A correlation in the Ising ferromagnet on a two-dimensional net with coordination 3 and 4

The infinite net has sites A, B, C and D in each cell (x,y). The bonds are A–B, A–D, A–D(0,−1), B–B(0,1), B–C(−1,0), C–C(0,1), C–D and their translates, where a bare letter means cell 0. Each site has a spin + or −, and δᵢⱼ is 1 for equal spins and 0 otherwise. The Boltzmann weight has a factor (5/3)^δᵢⱼ for each bond. Up to a shift of the energy's zero, that is H = −ΣJσᵢσⱼ with βJ = 0.255. Bound ⟨δᵢⱼ⟩ on sites B and C(−1,0), averaged over the lattice's symmetries, in any periodic Gibbs state.

Bounds are rounded outwards (lower ones down, upper ones up), and the gaps between them come from the printed numbers.

Averaging over lattice symmetries and reversing all spins keeps a state Gibbs. In a Gibbs state any finite set of free sites has Boltzmann probabilities given its boundary (the Dobrushin–Lanford–Ruelle equations), but the boundary's distribution is unknown. So any quantity's average lies between its least and greatest conditional mean, and terms that average to zero by symmetry may be added to it first. The tables give these conditional means, with one boundary state for each distinct row of means, and in each ⟨X⟩ is the wanted average.

Let site 0 = B be free, with the boundary 1 = A, 2 = B(0,1), 3 = B(0,−1), 4 = C(−1,0). Take X = δ₀₄.
boundary | odds +:− | X
++++ | 625:81 | 625/706
+++− | 25:9 | 9/34
++−+ | 25:9 | 25/34
++−− | 1:1 | 1/2
X is least at +++−, so ⟨X⟩ ≥ 9/34. X is greatest at ++++, so ⟨X⟩ ≤ 625/706.

Let sites 0 = C(−1,0) and 1 = B be free, with the boundary 2 = C(−1,1), 3 = C(−1,−1), 4 = D(−1,0), 5 = A, 6 = B(0,1), 7 = B(0,−1). Take X = δ₀₁ and Y = (δ₂₆ + δ₃₇)/2. By symmetry ⟨X⟩ = ⟨Y⟩.
boundary | odds ++:+−:−+:−− | X | Y | X + (3/13)(X − Y) | X + (1/6)(X − Y)
++++++ | 15625:2025:2025:729 | 0.80151 | 1 | 0.756 | 0.76843
+++++− | 625:225:81:81 | 353/506 | 1/2 | 0.743 | 0.731
++++−− | 625:625:81:225 | 425/778 | 0 | 0.672 | 0.637
+++−++ | 625:225:81:81 | 353/506 | 1 | 0.628 | 0.647
+++−+− | 625:625:81:225 | 425/778 | 1/2 | 0.557 | 0.554
+++−−− | 5625:15625:729:5625 | 0.4075496 | 0 | 0.5015995 | 0.475
++−++− | 25:9:9:9 | 17/26 | 1/2 | 0.689 | 0.679
++−+−− | 25:25:9:25 | 25/42 | 0 | 0.733 | 0.694
++−−++ | 25:9:9:9 | 17/26 | 1 | 0.574 | 0.596
++−−+− | 25:25:9:25 | 25/42 | 1/2 | 0.617 | 0.611
+−++−+ | 25:9:9:9 | 17/26 | 0 | 0.805 | 0.763
+−+−+− | 25:25:9:25 | 25/42 | 1 | 0.502 | 0.528
X + (3/13)(X − Y) is least at +++−−−, so ⟨X⟩ ≥ 0.5015. X + (1/6)(X − Y) is greatest at ++++++, so ⟨X⟩ ≤ 0.7685.

Using every such identity gives a linear program for the boundary states' probabilities. Each row below adds one set of free sites, which replaces any that it contains. Gaps are relative to |⟨δᵢⱼ⟩ − 1/2|, the distance from random states, which is 0.141 at the Monte Carlo estimate ⟨δᵢⱼ⟩ ≈ 0.641.
region added | unknowns | ⟨δᵢⱼ⟩ ≥ | ⟨δᵢⱼ⟩ ≤ | gap | time
each single site | 9 | 0.264 | 0.871 | 430% | 0.01 s
D(0,−1), A | 12 | 0.303 | 0.841 | 382% | 0.01 s
A, B | 16 | 0.370 | 0.826 | 323% | 0.01 s
C(−1,0), B | 30 | 0.532 | 0.727 | 138% | 0.02 s
A, D, A(0,1) | 34 | 0.535 | 0.723 | 133% | 0.02 s
D(0,−1), A, B | 56 | 0.560 | 0.710 | 106% | 0.03 s
D(0,−1), A, D, A(0,1) | 66 | 0.561 | 0.709 | 105% | 0.03 s
A, D, A(0,1), D(0,1), A(0,2) | 82 | 0.564 | 0.709 | 103% | 0.04 s
A, D, A(0,1), B(0,1), D(0,1), A(0,2) | 50 | 0.566 | 0.707 | 100% | 0.03 s
A, B, D, A(0,1), B(0,1), D(0,1), A(0,2) | 142 | 0.576 | 0.696 | 85% | 0.2 s

In row 10, the range is [0.407, 0.802] from one region and its own symmetries alone, the same with identities between single sites and [0.576, 0.696] with those between pairs. Using translations as the only lattice symmetry gives [0.576, 0.698]. With the weight (5/3)^(δᵢⱼ) changed to w^(δᵢⱼ), row 10 gives [0.537, 0.555] at w = 6/5, [0.554, 0.595] at w = 4/3, [0.579, 0.899] at w = 5/2 and [0.465, 0.988] at w = 4.